The quantum defect of the 1s ns series around a charge 3 with an inner particle of mass 5 and charge −1

In atomic units and in the continuum, with a fixed centre, H = p₁²/10 + p₂²/2 − 3/r₁ − 3/r₂ + 1/r₁₂. Write its levels with L = 0 and even parity as −45/2 + εₙ, for n = 1, 2, …, and bound εₙ.

Final and intermediate bounds are rounded outwards (lower ones down, upper ones up), with their coefficients rounded in the safe direction. Gaps come from the printed bounds.

1. Projection. Let P put particle 1 in e^(−15r), at −45/2. States orthogonal to P lie above −45/8 − 9/2 = −81/8 even without repulsion. As ⟨r₁²⟩ = 1/75 ≤ 0.116², Pr₁₂P ≤ √(r² + 0.116²)P, with r = r₂. By Cauchy–Schwarz 1/r₁₂ ≥ P(Pr₁₂P)⁻¹P, so the εₙ lie above the s levels of V = −3/r + 1/√(r² + 0.116²).

2. Tangents. With y = r/0.116, the repulsion is 0.116f(y)/r², where f = y²/√(1 + y²). Its slope y(y² + 2)/(1 + y²)^(3/2) rises until y = √2 and then stays above 1, so f lies above its tangents of slope at most 1, whose coefficients are rounded down here. Each gives a Coulomb potential with a 1/r² term, which is solved by lowering ℓ and n by some δ. The rows include the best of six tangents tried.
At y = 8/15, the line 0.836y − 0.196 gives V ≥ −2.164/r − 0.0228/r², δ = 0.5 − √(0.5² − 0.0456) ≤ 0.0479 and ε₁ ≥ −2.164²/(2·0.9521²) ≥ −2.583.
At y = 3/4, the line 0.984y − 0.288 gives V ≥ −2.016/r − 0.0335/r², δ = 0.5 − √(0.5² − 0.067) ≤ 0.0723 and ε₁ ≥ −2.016²/(2·0.9277²) ≥ −2.362.
At y² = (√5 − 1)/2, the line y − 0.301 gives V ≥ −2/r − 0.0350/r², δ = 0.5 − √(0.5² − 0.07) ≤ 0.0758 and ε₁ ≥ −2²/(2·0.9242²) ≥ −2.342.

3. Trial states. The cloud of e^(−15r) has the potential 1/r − (15 + 1/r)e^(−30r) < 1/r. So outer orbitals of charge 2 give εₙ ≤ −2/n², by min–max. For e^(−2r) the exponential term takes off a further (2/17)³·(15 + 17) ≥ 0.052, so ε₁ ≤ −2 − 0.052 = −2.052.

Result: −2.342 ≤ ε₁ ≤ −2.052. Relative to the fully screened binding energy, 2, the gaps are 26.55% (slope 0.836), 15.5% (slope 0.984) and 14.5% (slope 1). Higher up, with the best of these lines each time:
−0.541 ≤ −2²/(2·1.9242²) ≤ ε₂ ≤ −1/2 = −0.5
−0.234 ≤ −2²/(2·2.9242²) ≤ ε₃ ≤ −2/9 ≤ −0.222
−0.0825 ≤ −2²/(2·4.9242²) ≤ ε₅ ≤ −2/25 = −0.08
−0.005039 ≤ −2²/(2·19.9242²) ≤ ε₂₀ ≤ −1/200 = −0.005
Every member's quantum defect lies between 0 and 0.0758.